A lower bound worked in full for H₃GeNH₂, (4e, 4o)

The model geometry is Cs, with these bond lengths in Å: Ge–N 1.83; N–H1, N–H2 1.01; Ge–H3 1.55; Ge–H4, Ge–H5 1.54. Angles: H3–Ge–N 115°, H4–Ge–N 107°, H1–N–Ge 116°. Dihedrals: H3–Ge–N–H1 66°, H4–Ge–N–H1 −55°, H5–Ge–N–H1 −173°. H is the Coulomb Hamiltonian of 4 electrons in the 4 natural orbitals of a ¹A′ CASSCF/def2-SVP solution, with 20 inner orbitals (15 a′, 5 a″) kept full.

Orbitals (Cs labels; main atomic weights):
1 (a′): σ(N–H); N 2p 45%, H1/H2 1s 36%
2 (a″): σ(N–H); N 2p 60%, H1/H2 1s 39%
3 (a′): σ*(N–H); H1/H2 1s 54%, N 2s 20%
4 (a″): σ*(N–H); H1/H2 1s 57%, N 2p 36%

With E_pq = Σ_σ a†_pσ a_qσ, and leaving out the constant energy of the nuclei and inner orbitals, H = Σ h_pq E_pq + ½ Σ (pq|rs)(E_pq E_rs − δ_qr E_ps). The integrals below, rounded to whole millihartrees (mEh), define this finite model, whose lower bounds say nothing about the continuum. Those not related to them by permutation symmetry are zero.
h₁₁ = −2517, h₂₂ = −2269, h₃₃ = −1474, h₄₄ = −1384, h₁₃ = 342, h₂₄ = 282
(11|11) = 669, (22|22) = 589, (33|33) = 666, (44|44) = 646, (11|22) = 581, (11|33) = 645, (11|44) = 588, (22|33) = 572, (22|44) = 594, (33|44) = 607
(12|12) = 121, (13|13) = 151, (14|14) = 48, (23|23) = 62, (24|24) = 143, (34|34) = 124
(11|13) = −137, (11|24) = −85, (12|14) = 18, (12|23) = 37, (12|34) = 112, (13|22) = −84, (13|24) = 115, (13|33) = −139, (13|44) = −107, (14|23) = 52, (14|34) = 26, (22|24) = −95, (23|34) = 45, (24|33) = −83, (24|44) = −126

Enclose its lowest singlet energy E by a trial state and a certificate short enough to check.

Energy bounds are rounded outwards (lower ones down, upper ones up), and floors on eigenvalues and the certificate's constant are rounded down. Gaps come from the printed energies.

The determinant Φ with occupations |2200⟩ has E₀ = 2h₁₁ + 2h₂₂ + (11|11) + (22|22) + 4(11|22) − 2(12|12) = −6232. These orthogonal functions have its spin:
E₃₁E₄₂Φ, with squared norm 4 and coupling to Φ 4(13|24) − 2(14|23) = 356
E₃₁²Φ/2, with coupling to Φ (13|13) = 151, lies −2h₁₁ + 2h₃₃ − (11|11) + (33|33) − 4(11|22) + 4(22|33) + 2(12|12) − 2(23|23) = 2165 above it
E₄₂²Φ/2, with coupling to Φ (24|24) = 143
E₃₂²Φ/2, with coupling to Φ (23|23) = 62
E₄₁²Φ/2, with coupling to Φ (14|14) = 48
On Φ and these, H − E₀ has the lower triangle [0; 356, 9166; 151, 236, 2165; 143, 236, 0, 2001; 62, −328, 121, 124, 1863; 48, −328, 124, 121, 0, 2251]. The coefficients 1, −0.04, −0.06, −0.06, −0.03, −0.02 give E ≤ −6232 − 34.7361/1.0149 ≤ −6266.22. Full CI, which is numerically exact, gives E ≤ −6272.671, so the correlation energy E₀ − E is 40.671 mEh.

On 4 electrons, H is a sum over pairs of K = (h + h′)/3 + v, where h and h′ act on the pair's two electrons and v is their repulsion. A singlet has on average 3 singlet and 3 triplet pairs. Each costs at least K's lowest eigenvalue for its spin (the D condition). The normalized pair 11 has 2×(−2517)/3 + 669 = −1009.0, and 12 has (−2517 − 2269)/3 + 581 ± 121. Here are K's blocks, as rounded lower triangles, each with a floor on its eigenvalues that was proved by exact elimination.
Singlet 11, 13, 22, 24, 33, 44: [−1009.0; −32.5, −534.3; 121.0, 52.3, −923.7; 25.5, 164.0, −1.4, −480.7; 151.0, −35.4, 62.0, 63.6, −316.7; 48.0, 36.8, 143.0, −45.3, 124.0, −276.7] ≥ −1113.8
Singlet 12, 14, 23, 34: [−893.3; 27.0, −664.3; 67.0, 227.0, −613.7; 167.0, 33.0, 56.0, −221.7] ≥ −943.6
Triplet 12, 14, 23, 34: [−1135.3; −9.0, −760.3; 7.0, −3.0, −737.7; 63.0, −19.0, 34.0, −469.7] ≥ −1141.5
Triplet 13, 24: [−836.3; 60.0, −766.7] ≥ −870.9
So E ≥ −3×1113.8 − 3×1141.5 = −6765.9, a gap of 1213% of the correlation energy.

Holes give the Q condition. The full shell has the Fock elements F₁₁ = −2517 + 669 + 2×581 − 121 + 2×645 − 151 + 2×588 − 48 = 1460, F₂₂ = −2269 + 589 + 2×581 − 121 + 2×572 − 62 + 2×594 − 143 = 1488, F₃₃ = −1474 + 666 + 2×645 − 151 + 2×572 − 62 + 2×607 − 124 = 2503, F₄₄ = −1384 + 646 + 2×588 − 48 + 2×594 − 143 + 2×607 − 124 = 2525, F₁₃ = −379 and F₂₄ = −338, and the energy tr(h + F) = 332. Its 4 holes have −F for h and the same repulsion, and form 3 singlet and 3 triplet pairs.
Singlet 11, 13, 22, 24, 33, 44: [−304.3; −15.1, −525.0; 121.0, 52.3, −403.0; 25.5, 164.0, 25.0, −600.7; 151.0, −17.9, 62.0, 63.6, −1002.7; 48.0, 36.8, 143.0, −18.9, 124.0, −1037.3] ≥ −1167.3
Singlet 12, 14, 23, 34: [−280.7; 45.7, −692.3; 79.3, 227.0, −696.3; 167.0, 45.3, 74.7, −945.0] ≥ −995.5
Triplet 12, 14, 23, 34: [−522.7; 9.7, −788.3; −5.3, −3.0, −820.3; 63.0, −6.7, 15.3, −1193.0] ≥ −1199.7
Triplet 13, 24: [−827.0; 60.0, −886.7] ≥ −923.9
So E ≥ 332 − 3×1167.3 − 3×1199.7 = −6769.0, a gap of 1220%.

Subtracting squares first does better. Let γ_pq = ⟨E_pq⟩ and Γ_pq,rs = Σ_στ ⟨a†_pσ a†_qτ a_sτ a_rσ⟩ = Γ_qp,sr = Γ_rs,pq in a real state, so that ⟨H⟩ = Σ h_pq γ_pq + ½ Σ (pr|qs) Γ_pq,rs. ‖B‖² is ⟨B†B⟩ summed over any spin components, P†_pq = a†_p↑a†_q↓ + a†_q↑a†_p↓ (one term if p = q), and σ_pq = a†_p σ a_q with Pauli's matrices.
s₁ = ‖P†₁₂ + 0.54P†₂₃ + 0.1P†₃₄‖² = 2.6032 − γ₁₁ − 1.2916γ₂₂ − 0.3016γ₃₃ − 0.01γ₄₄ − 1.08γ₁₃ − 0.108γ₂₄ + Γ₁₂,₁₂ + Γ₁₂,₂₁ + 0.2916Γ₂₃,₂₃ + 0.2916Γ₂₃,₃₂ + 0.01Γ₃₄,₃₄ + 0.01Γ₃₄,₄₃ + 1.08Γ₁₂,₂₃ + 1.08Γ₁₂,₃₂ + 0.2Γ₁₂,₃₄ + 0.2Γ₁₂,₄₃ + 0.108Γ₂₃,₃₄ + 0.108Γ₂₃,₄₃
s₂ = ‖P†₂₂ + 0.72P†₁₁ + 0.09P†₃₃ + 0.09P†₄₄‖² = 1.5346 − 0.5184γ₁₁ − γ₂₂ − 0.0081γ₃₃ − 0.0081γ₄₄ + 0.2592Γ₁₁,₁₁ + 0.5Γ₂₂,₂₂ + 0.00405Γ₃₃,₃₃ + 0.00405Γ₄₄,₄₄ + 0.72Γ₁₁,₂₂ + 0.0648Γ₁₁,₃₃ + 0.0648Γ₁₁,₄₄ + 0.09Γ₂₂,₃₃ + 0.09Γ₂₂,₄₄ + 0.0081Γ₃₃,₄₄
s₃ = ‖E₁₂ + 0.85E₃₄ + 0.34E₂₃ − 0.29E₂₁‖² = 0.0841γ₁₁ + γ₂₂ + 0.1156γ₃₃ + 0.7225γ₄₄ − 0.1972γ₁₃ + 1.0841Γ₁₂,₂₁ + 0.1156Γ₂₃,₃₂ + 0.7225Γ₃₄,₄₃ − 0.58Γ₁₁,₂₂ − 0.1972Γ₁₂,₂₃ + 0.68Γ₁₃,₂₂ − 0.493Γ₁₃,₂₄ + 1.7Γ₁₄,₂₃ + 0.578Γ₂₄,₃₃
s₄ = ‖E₁₃ + 0.86E₂₄ + 0.14E₃₁ + 0.14E₄₂‖² = 0.0196γ₁₁ + 0.0196γ₂₂ + γ₃₃ + 0.7396γ₄₄ + 1.0196Γ₁₃,₃₁ + 0.7592Γ₂₄,₄₂ + 0.28Γ₁₁,₃₃ + 0.5208Γ₁₂,₃₄ + 1.7592Γ₁₄,₃₂ + 0.2408Γ₂₂,₄₄
s₅ = ‖E₁₄ + 0.59E₃₄ + 0.33E₁₂ + 0.32E₂₁‖² = 0.1024γ₁₁ + 0.1089γ₂₂ + 1.3481γ₄₄ + 0.66γ₂₄ + 0.2113Γ₁₂,₂₁ + Γ₁₄,₄₁ + 0.3481Γ₃₄,₄₃ + 0.2112Γ₁₁,₂₂ + 0.64Γ₁₁,₂₄ + 0.66Γ₁₂,₄₁ + 0.3776Γ₁₃,₂₄ + 0.3894Γ₁₄,₂₃ + 1.18Γ₁₄,₄₃
s₆ = ‖σ₁₃ + 0.8σ₂₄ − 0.1σ₃₁ − 0.09σ₄₂‖² = 0.03γ₁₁ + 0.0243γ₂₂ + 3γ₃₃ + 1.92γ₄₄ − 2.02Γ₁₃,₁₃ − 1.01Γ₁₃,₃₁ − 1.2962Γ₂₄,₂₄ − 0.6481Γ₂₄,₄₂ + 0.6Γ₁₁,₃₃ + 0.34Γ₁₂,₃₄ + 0.68Γ₁₂,₄₃ − 3.236Γ₁₄,₂₃ − 1.618Γ₁₄,₃₂ + 0.432Γ₂₂,₄₄
s₇ = ‖E₂₃ + 0.86E₁₄ + 0.06E₃₂ + 0.05E₄₁‖² = 0.0025γ₁₁ + 0.0036γ₂₂ + γ₃₃ + 0.7396γ₄₄ + 0.7421Γ₁₄,₄₁ + 1.0036Γ₂₃,₃₂ + 0.086Γ₁₁,₄₄ + 0.2032Γ₁₂,₄₃ + 1.726Γ₁₃,₄₂ + 0.12Γ₂₂,₃₃
s₈ = ‖P†₁₁ − 0.72P†₂₂ + 0.04P†₃₃ − 0.02P†₄₄‖² = 1.5204 − γ₁₁ − 0.5184γ₂₂ − 0.0016γ₃₃ − 0.0004γ₄₄ + 0.5Γ₁₁,₁₁ + 0.2592Γ₂₂,₂₂ + 0.0008Γ₃₃,₃₃ + 0.0002Γ₄₄,₄₄ − 0.72Γ₁₁,₂₂ + 0.04Γ₁₁,₃₃ − 0.02Γ₁₁,₄₄ − 0.0288Γ₂₂,₃₃ + 0.0144Γ₂₂,₄₄ − 0.0008Γ₃₃,₄₄
s₉ = ‖E₂₄ − 0.99E₁₃ + 0.14E₁₁ − 0.13E₂₂‖² = 0.0196γ₁₁ + 0.0169γ₂₂ + 0.9801γ₃₃ + γ₄₄ − 0.2772γ₁₃ − 0.26γ₂₄ + 0.0196Γ₁₁,₁₁ − 0.0364Γ₁₂,₁₂ + 0.9801Γ₁₃,₃₁ + 0.0169Γ₂₂,₂₂ + Γ₂₄,₄₂ − 0.2772Γ₁₁,₁₃ + 0.28Γ₁₂,₁₄ + 0.2574Γ₁₂,₃₂ − 1.98Γ₁₄,₃₂ − 0.26Γ₂₂,₂₄
s₁₀ = ‖E₂₄ − 0.86E₁₃ + 0.02E₃₁‖² = 0.0004γ₁₁ + 0.7396γ₃₃ + γ₄₄ + 0.74Γ₁₃,₃₁ + Γ₂₄,₄₂ − 0.0344Γ₁₁,₃₃ + 0.04Γ₁₂,₃₄ − 1.72Γ₁₄,₃₂

In ⟨H⟩ − 82.4s₁ − 257.8s₂ − 104s₃ − 336.7s₄ − 54s₅ − 39s₆ − 192s₇ − 24s₈ − 31s₉ − 55.3s₁₀, these coefficients change:
constant: −2.6032×82.4 − 1.5346×257.8 − 1.5204×24 ≥ −646.62
γ₁₁: −2517 + 82.4 + 0.5184×257.8 − 0.0841×104 − 0.0196×336.7 − 0.1024×54 − 0.03×39 − 0.0025×192 + 24 − 0.0196×31 − 0.0004×55.3 ≈ −2300.11
γ₂₂: −2269 + 1.2916×82.4 + 257.8 − 104 − 0.0196×336.7 − 0.1089×54 − 0.0243×39 − 0.0036×192 + 0.5184×24 − 0.0169×31 ≈ −2010.97
γ₃₃: −1474 + 0.3016×82.4 + 0.0081×257.8 − 0.1156×104 − 336.7 − 3×39 − 192 + 0.0016×24 − 0.9801×31 − 0.7396×55.3 ≈ −2176.03
γ₄₄: −1384 + 0.01×82.4 + 0.0081×257.8 − 0.7225×104 − 0.7396×336.7 − 1.3481×54 − 1.92×39 − 0.7396×192 + 0.0004×24 − 31 − 55.3 ≈ −2081.22
γ₁₃: 684 + 1.08×82.4 + 0.1972×104 + 0.2772×31 ≈ 802.09
γ₂₄: 564 + 0.108×82.4 − 0.66×54 + 0.26×31 ≈ 545.32
Γ₁₁,₁₁: 334.5 − 0.2592×257.8 − 0.5×24 − 0.0196×31 ≈ 255.07
Γ₁₂,₁₂: 581 − 82.4 + 0.0364×31 ≈ 499.73
Γ₁₂,₂₁: 121 − 82.4 − 1.0841×104 − 0.2113×54 ≈ −85.56
Γ₁₃,₁₃: 645 + 2.02×39 = 723.78
Γ₁₃,₃₁: 151 − 1.0196×336.7 + 1.01×39 − 0.9801×31 − 0.74×55.3 ≈ −224.21
Γ₁₄,₄₁: 48 − 54 − 0.7421×192 ≈ −148.48
Γ₂₂,₂₂: 294.5 − 0.5×257.8 − 0.2592×24 − 0.0169×31 ≈ 158.86
Γ₂₃,₂₃: 572 − 0.2916×82.4 ≈ 547.97
Γ₂₃,₃₂: 62 − 0.2916×82.4 − 0.1156×104 − 1.0036×192 ≈ −166.74
Γ₂₄,₂₄: 594 + 1.2962×39 ≈ 644.55
Γ₂₄,₄₂: 143 − 0.7592×336.7 + 0.6481×39 − 31 − 55.3 ≈ −173.65
Γ₃₃,₃₃: 333 − 0.00405×257.8 − 0.0008×24 ≈ 331.94
Γ₃₄,₃₄: 607 − 0.01×82.4 ≈ 606.18
Γ₃₄,₄₃: 124 − 0.01×82.4 − 0.7225×104 − 0.3481×54 ≈ 29.24
Γ₄₄,₄₄: 323 − 0.00405×257.8 − 0.0002×24 ≈ 321.95
Γ₁₁,₁₃: −274 + 0.2772×31 ≈ −265.41
Γ₁₁,₂₂: 121 − 0.72×257.8 + 0.58×104 − 0.2112×54 + 0.72×24 ≈ 1.58
Γ₁₁,₂₄: 36 − 0.64×54 = 1.44
Γ₁₁,₃₃: 151 − 0.0648×257.8 − 0.28×336.7 − 0.6×39 − 0.04×24 + 0.0344×55.3 ≈ 17.56
Γ₁₁,₄₄: 48 − 0.0648×257.8 − 0.086×192 + 0.02×24 ≈ 15.26
Γ₁₂,₁₄: −170 − 0.28×31 = −178.68
Γ₁₂,₂₃: 74 − 1.08×82.4 + 0.1972×104 ≈ 5.52
Γ₁₂,₃₂: −168 − 1.08×82.4 − 0.2574×31 ≈ −264.97
Γ₁₂,₃₄: 230 − 0.2×82.4 − 0.5208×336.7 − 0.34×39 − 0.04×55.3 ≈ 22.69
Γ₁₂,₄₁: 36 − 0.66×54 = 0.36
Γ₁₂,₄₃: 104 − 0.2×82.4 − 0.68×39 − 0.2032×192 ≈ 21.99
Γ₁₃,₂₂: 74 − 0.68×104 = 3.28
Γ₁₃,₂₄: 224 + 0.493×104 − 0.3776×54 ≈ 254.88
Γ₁₃,₄₂: 104 − 1.726×192 ≈ −227.39
Γ₁₄,₂₃: 224 − 1.7×104 − 0.3894×54 + 3.236×39 ≈ 152.38
Γ₁₄,₃₂: 230 − 1.7592×336.7 + 1.618×39 + 1.98×31 + 1.72×55.3 ≈ −142.72
Γ₁₄,₄₃: 52 − 1.18×54 = −11.72
Γ₂₂,₂₄: −190 + 0.26×31 = −181.94
Γ₂₂,₃₃: 62 − 0.09×257.8 − 0.12×192 + 0.0288×24 ≈ 16.45
Γ₂₂,₄₄: 143 − 0.09×257.8 − 0.2408×336.7 − 0.432×39 − 0.0144×24 ≈ 21.53
Γ₂₃,₃₄: 90 − 0.108×82.4 ≈ 81.1
Γ₂₃,₄₃: −166 − 0.108×82.4 ≈ −174.9
Γ₂₄,₃₃: 90 − 0.578×104 ≈ 29.89
Γ₃₃,₄₄: 124 − 0.0081×257.8 + 0.0008×24 ≈ 121.93
Sharing each, unrounded, among its equal moments gives new integrals, and a new K.
Singlet 11, 13, 22, 24, 33, 44: [−1023.27; 1.38, −992.48; 1.58, 2.32, −1022.94; 1.02, 13.74, −0.12, −893.16; 17.56, −7.52, 16.45, 21.13, −786.81; 15.26, 36.77, 21.53, −49.66, 121.93, −743.58] ≥ −1024.91
Singlet 12, 14, 23, 34: [−1022.86; 1.73, −1020.93; 3.96, 4.83, −1014.44; 22.34, 20.82, 43.99, −783.67] ≥ −1024.95
Triplet 12, 14, 23, 34: [−851.74; 1.37, −723.96; 1.56, 147.55, −680.95; 0.35, 32.54, 37.11, −842.15] ≥ −851.76
Triplet 13, 24: [−544.05; 241.14, −545.87] ≥ −786.11
So E ≥ −646.62 − 3×1024.95 − 3×851.76 = −6276.75, a gap of 10%, and with the short trial state −6276.75 ≤ E ≤ −6266.22.

What each square buys, with the weights optimized afresh each time:
square | E ≥ with those up to it | E ≥ with all but it
s₁ | −6587 | −6373.3
s₂ | −6440.8 | −6503
s₃ | −6345.4 | −6376.4
s₄ | −6300.7 | −6343.8
s₅ | −6292.8 | −6288.7
s₆ | −6288.7 | −6282.1
s₇ | −6284.9 | −6283.9
s₈ | −6282.8 | −6283.2
s₉ | −6278.0 | −6281.5
s₁₀ | −6276.5 | −6278.0

A semidefinite program over all squares of aa, a†a† and a†a (DQG) certifies −6273.745 (a gap of 2.6%, in 0.02 s). Adding T1 and T2′, the sums of two squares of cubic operators whose three-electron terms cancel, gives −6272.690 (a gap of 0.047%, in 0.04 s).